Beyond T2 with three-electron density matrices: 1H-1,2,4-triazole (C₂H₃N₃) with C2–H2 at 1.6 Å, (6e, 6o)

The model geometry is planar Cs, with these bond lengths in Å: C1–N1 1.35; C1–N3 1.31; C2–N1 1.31; C2–N2 1.35; N2–N3 1.34; C1–H1 1.07; C2–H2 1.07; N2–H3 1.01. Angles: N3–C1–N1 114°, C2–N1–C1 104°, H1–C1–N1 123°, H2–C2–N1 126°, H3–N2–N3 121°. From there C2–H2 is set to 1.6 Å, the pieces moving rigidly. H is the Coulomb Hamiltonian of 6 electrons in the 6 natural orbitals of a ¹A′ CASSCF/6-31G solution, with 15 inner orbitals (13 a′, 2 a″) kept full. This finite model is defined by its integrals in double precision, and its lower bounds say nothing about the continuum.

Orbitals (Cs labels; main atomic weights):
1 (a′): σ(C2–N1); N1 2p 53%, C2 2p 26%
2 (a″): π(C2–N1); N1 2p 53%, C2 2p 39%
3 (a′): σ(C2–H2); H2 1s 45%, C2 2p 38%
4 (a′): σ*(C2–H2); H2 1s 54%, C2 2p 25%
5 (a″): π*(C2–N1, C2–N2); C2 2p 47%, N1 2p 38%
6 (a′): σ*(C2–N1); C2 2p 34%, N1 2p 32%, C2 2s 16%

The determinant Φ with occupations |222000⟩ lies at −240.5701 hartree. E is H's lowest singlet eigenvalue, in millihartree (mEh) from there, and −E will be called the correlation energy. How much of the gap that the two-electron conditions leave do the four three-electron conditions close, and which of them matter?

Energy bounds are rounded outwards (lower ones down, upper ones up). The gaps and percentages that follow come from the printed numbers.

⟨H⟩ is linear in the one- and two-electron density matrices (the moments), so its minimum under conditions that every state obeys is a lower bound, here certified in interval arithmetic. The minimizing moments are called the optimum. With annihilators a, occupations n = a†a and their total N, ⟨B†B⟩ ≥ 0 for any linear combination B of monomials aa (D), a†a† (Q) or a†a (G). For aaa (T1) or a†aa (T2), the three-electron terms cancel in ⟨B†B + BB†⟩ ≥ 0. The moments are spin-invariant, and obey the sum rules ⟨X(N − 6)⟩ = ⟨XS_z⟩ = 0 for X = 1 or a†a.

Full CI (95 ¹A′ functions) gives a state Ψ with the leading weights |222000⟩ 0.923, |220200⟩ 0.037, |202020⟩ 0.018, |112011⟩ 0.0096, |022002⟩ 0.0039, |211110⟩ 0.0032. Ψ proves E ≤ −97.6275 and is numerically exact, so a lower bound's gap to that is its own slack. With two-electron moments alone:
conditions | E ≥ | gap | gap over −E | seconds
DQG | −103.74 | 6.1125 | 6.3% | 0.08
DQG+T1 | −99.017 | 1.3895 | 1.4% | 0.2
DQG+T1+T2 | −97.884 | 0.2565 | 0.26% | 0.7

T1 and T2 each ask only that a sum of two squares be positive. With three-electron moments as further unknowns, each square can be held positive alone: ⟨B†B⟩ ≥ 0 for B of type aaa (D3) and a†a†a† (Q3), which add up to T1, and a†aa (E3) and a†a†a (F3), which add up to T2. The sum rules, now also with X = a†a†aa, tie the 20 electron triples to the 15 pairs. The unknowns grow from 204 to 1,579, and the new conditions are matrices of these sizes, by spatial symmetry.
operators | a′ | a″
D3, Q3, spin 1/2 | 36 | 34
D3, Q3, spin 3/2 | 8 | 12
E3, F3, spin 1/2 | 112 | 104
E3, F3, spin 3/2 | 44 | 46

Each line below adds some of them to DQG+T1+T2. An eigenvalue is the least value of a condition's mean square over B with coefficients of norm 1, and the last column has those below −10⁻⁵ of the conditions left out, at the optimum found. That optimum is uncertified. Its three-electron moments do not enter ⟨H⟩ and need not be unique, so one violated inequality can sometimes be mended at no cost, even where the whole condition cannot.
added | E ≥ | gap over −E | share of the DQG+T1+T2 gap closed | seconds | eigenvalues
D3 and Q3 | −97.882 | 0.26% | 0.8% | 3.8 | E3 −0.0017, F3 −0.0019
E3 | −97.6515 | 0.025% | 91% | 5.6 | Q3 −0.00014, F3 −0.00023
F3 | −97.6611 | 0.034% | 87% | 4.9 | D3 −0.00032, E3 −0.00048
E3 and F3 | −97.6321 | 0.0047% | 98% | 5.8 | –
all four | −97.6319 | 0.0045% | 98% | 6.6 | –

With D3 and Q3, the optimum violates F3, for example on orbitals 1 [σ(C2–N1)], 2 [π(C2–N1)], 4 [σ*(C2–H2)], 5 [π*(C2–N1, C2–N2)] and 6 [σ*(C2–N1)]. Take B₁ = a†₅↑a†₆↑a₆↓, B₂ = a†₄↑a†₅↑a₄↓ and B₃ = a†₁↑a†₂↑a₆↓.
rounded mean of | Ψ | optimum
B₁†B₁ = (1−n₅↑)(1−n₆↑)n₆↓ = n₆↓ − n₅↑n₆↓ − n₆↑n₆↓ + n₅↑n₆↑n₆↓ | 0.00211 | 0.00199
B₂†B₂ = (1−n₄↑)n₄↓(1−n₅↑) | 0.00062 | 0.00071
B₃†B₃ = (1−n₁↑)(1−n₂↑)n₆↓ | 0.00033 | 0.00014
B₁†B₂ = −(1−n₅↑)a†₄↑a†₆↓a₆↑a₄↓ | 0.00048 | 0.00052
B₁†B₃ = n₆↓a†₁↑a†₂↑a₆↑a₅↑ | 0.00071 | 0.00042
B₂†B₃ = a†₄↓a₅↑a₄↑a†₁↑a†₂↑a₆↓ = a†₁↑a†₂↑a†₄↓a₆↓a₅↑a₄↑ | 0.00000 | −0.00025
For B = B₁ − B₂ − 2B₃, the last column gives ⟨B†B⟩ = 0.00199 + 0.00071 + 4×0.00014 − 2×0.00052 − 4×0.00042 − 4×0.00025 = −0.00046, against 0.00025 in Ψ. T2 lets this pass, because the optimum's ⟨BB†⟩ is about 3.7, which makes up for it. Imposing this 3×3 block alone gains next to nothing.

With F3, the optimum violates E3, for example on orbitals 1 [σ(C2–N1)], 2 [π(C2–N1)], 3 [σ(C2–H2)], 4 [σ*(C2–H2)], 5 [π*(C2–N1, C2–N2)] and 6 [σ*(C2–N1)]. Take B₁ = a†₅↓a₃↓a₃↑, B₂ = a†₅↓a₄↓a₄↑, B₃ = a†₅↓a₆↓a₁↑ and B₄ = a†₂↓a₆↓a₆↑.
rounded mean of | Ψ | optimum
B₁†B₁ = n₃↑n₃↓(1−n₅↓) = n₃↑n₃↓ − n₃↑n₃↓n₅↓ | 0.93304 | 0.93298
B₂†B₂ = n₄↑n₄↓(1−n₅↓) | 0.03777 | 0.03777
B₃†B₃ = n₁↑(1−n₅↓)n₆↓ | 0.00405 | 0.00403
B₄†B₄ = (1−n₂↓)n₆↑n₆↓ | 0.00050 | 0.00054
B₁†B₂ = (1−n₅↓)a†₃↑a†₃↓a₄↓a₄↑ | −0.18728 | −0.18732
B₁†B₃ = (1−n₅↓)a†₃↑a†₃↓a₆↓a₁↑ | −0.00001 | −0.00001
B₁†B₄ = a†₃↑a†₃↓a₅↓a†₂↓a₆↓a₆↑ = −a†₂↓a†₃↑a†₃↓a₆↓a₆↑a₅↓ | −0.00007 | 0.00003
B₂†B₃ = (1−n₅↓)a†₄↑a†₄↓a₆↓a₁↑ | 0.00001 | 0.00003
B₂†B₄ = a†₄↑a†₄↓a₅↓a†₂↓a₆↓a₆↑ = −a†₂↓a†₄↑a†₄↓a₆↓a₆↑a₅↓ | 0.00004 | −0.00029
B₃†B₄ = n₆↓a†₁↑a†₂↓a₆↑a₅↓ | 0.00107 | 0.00111
For B = B₁ + 5B₂ − B₃ + 4B₄, the last column gives ⟨B†B⟩ = 0.93298 + 25×0.03777 + 0.00403 + 16×0.00054 − 10×0.18732 + 2×0.00001 + 8×0.00003 − 10×0.00003 − 40×0.00029 − 8×0.00111 = −0.00382, against 0.00894 in Ψ. T2 lets this pass, because the optimum's ⟨BB†⟩ is about 16, which makes up for it. Imposing this 4×4 block alone gains next to nothing.

The optima can be compared with Ψ. In this selection, n with no arrow counts both spins, and S is an orbital's spin.
rounded mean of | Ψ | all four | DQG+T1+T2 | DQG
n₁ | 1.978 | 1.978 | 1.978 | 1.976
n₂ | 1.947 | 1.947 | 1.947 | 1.939
n₃ | 1.917 | 1.917 | 1.917 | 1.914
n₄ | 0.083 | 0.083 | 0.083 | 0.087
n₅ | 0.053 | 0.053 | 0.053 | 0.061
n₆ | 0.021 | 0.021 | 0.022 | 0.023
a†₄↑a†₄↓a₃↓a₃↑ | −0.192 | −0.192 | −0.192 | −0.197
a†₅↑a†₅↓a₂↓a₂↑ | −0.134 | −0.134 | −0.134 | −0.142
a†₆↑a†₆↓a₁↓a₁↑ | −0.065 | −0.065 | −0.066 | −0.070
S₂·S₅ | −0.007 | −0.007 | −0.007 | −0.006
S₁·S₆ | −0.007 | −0.007 | −0.007 | −0.007

So −97.6319 ≤ E ≤ −97.6275. The three-electron conditions divide the gap by about 0.2565/0.0044 = 58, for 9.4 times the run time.